Six quantum particles joined as a network of 9 bonds: bounds from springs

Six distinguishable particles of mass 1, except that numbers 3 and 4 have mass 2, move in the three-dimensional continuum at zero total momentum. They are bonded along 13, 14, 16, 23, 24, 34, 35, 45, 56, and H = Σpᵢ²/2mᵢ + Σ_bonds v(r), with ħ = 1. Bound the ground-state energy E for v = −1/√r and v = r⁴.

Bounds are rounded outwards (lower ones down, upper ones up), and the constants in their formulas in the safe direction. Percentages come from the printed numbers.

If the kinetic energy is at least Σap², with each p conjugate to its bond, then E is at least the sum of the lowest levels e(a) of ap² + v. The naive split divides each particle's 1/2m equally among its bonds. Any springs kr²/2 on the bonds give a split that wastes nothing: if their ground state has ⟨r²⟩ = (3/2)D on a bond, then a = kD²/2 and p = Σₗ⟨rₗ·r⟩pₗ/⟨r²⟩ (optimized Hall–Post). In the tables D, a and e are rounded down in turn, and sums count each bond of a row. For k = 1 the normal modes' z = ω² solve (2z − 5)(z − 3)(2z³ − 17z² + 43z − 32) = 0, and are 1.35, 2.50, 2.61, 3, 4.54, so Σω = ΣD ≈ 8.221.
bonds | naive a | D | a
13, 14, 35, 45 | 1/6 + 1/16 = 11/48 | 0.86285 | 0.37225
16, 56 | 1/6 + 1/4 = 5/12 | 1.12810 | 0.63630
23, 24 | 1/4 + 1/16 = 5/16 | 0.94065 | 0.44241
34 | 1/16 + 1/16 = 1/8 | 0.63245 | 0.19999

For v = −1/√r, scaling gives e(a) ≥ −0.438042/a^(1/3). The best springs obey k ∝ 1/D^(5/4), solved by iteration (0.05 s) and rounded.
bond | naive e | e at k = 1 | tuned k | D | a | e
13 (×4) | −0.7159 | −0.6090 | 0.57 | 1.1586 | 0.3825 | −0.6035
16 (×2) | −0.5865 | −0.5093 | 0.3 | 1.9319 | 0.5598 | −0.5316
23 (×2) | −0.6456 | −0.5749 | 0.5 | 1.2914 | 0.4169 | −0.5864
34 | −0.8761 | −0.7491 | 1 | 0.7412 | 0.2746 | −0.6740
Summing over bonds gives E ≥ −6.2039 (naive), −5.3535 (k = 1) and −5.3240 (tuned k). Parabolas α + 0.111 kr²/2 that touch v lie above it, so envelope theory gives Σα + (3/2)Σω ≤ −7.2968 + 8.7505 × √0.111, and E ≤ −4.3814. A Gaussian with variances sD has ⟨H⟩ ≤ 2.1877/s − 7.3152/s^(1/4), so E ≤ −5.1682 at s = 1.27. Write it as exp(−ρ²/4s). Any function of this hyperradius ρ sees at most −0.58339∇² − 14.089/√ρ in 15 dimensions, the operator that reproduces those terms, so E ≤ −5.2019. A sum of 50 Gaussians reaches −5.2604 (13 s).
Thus −5.3240 ≤ E ≤ −5.2604. Relative to the best upper bound, the three splits fall short by 18%, 1.8% and 1.2%, and the envelope misses by 17%. Tuning the springs closes 32% of the gap left at k = 1.

For v = r⁴, scaling gives e(a) ≥ 3.79967 a^(2/3). The best springs obey k ∝ D, solved by iteration (0.05 s) and rounded.
bond | naive e | e at k = 1 | tuned k | D | a | e
13 (×4) | 1.422 | 1.9662 | 0.82 | 0.94736 | 0.36797 | 1.9511
16 (×2) | 2.119 | 2.8109 | 1 | 1.14980 | 0.66102 | 2.8832
23 (×2) | 1.749 | 2.2061 | 0.88 | 1.01631 | 0.45446 | 2.2459
34 | 0.949 | 1.2994 | 0.63 | 0.72739 | 0.16666 | 1.1507
Summing over bonds gives E ≥ 14.373 (naive), 19.1982 (k = 1) and 19.2133 (tuned k). Parabolas α + 3.63 kr²/2 that touch v lie below it, so envelope theory gives Σα + (3/2)Σω ≥ −5.465 + 11.480 × √3.63, and E ≥ 16.407. A Gaussian with variances sD has ⟨H⟩ ≤ 2.8703/s + 132.44 s², so E ≤ 19.457 at s = 0.221. Functions of its hyperradius see at most −0.76542∇² + 0.51938 ρ⁴ in 15 dimensions, so E ≤ 19.382. A sum of 50 Gaussians reaches 19.289 (2.8 s).
Thus 19.2133 ≤ E ≤ 19.289. Relative to the best upper bound, the three splits fall short by 25%, 0.47% and 0.39%, and the envelope misses by 15%. Tuning the springs closes 17% of the gap left at k = 1.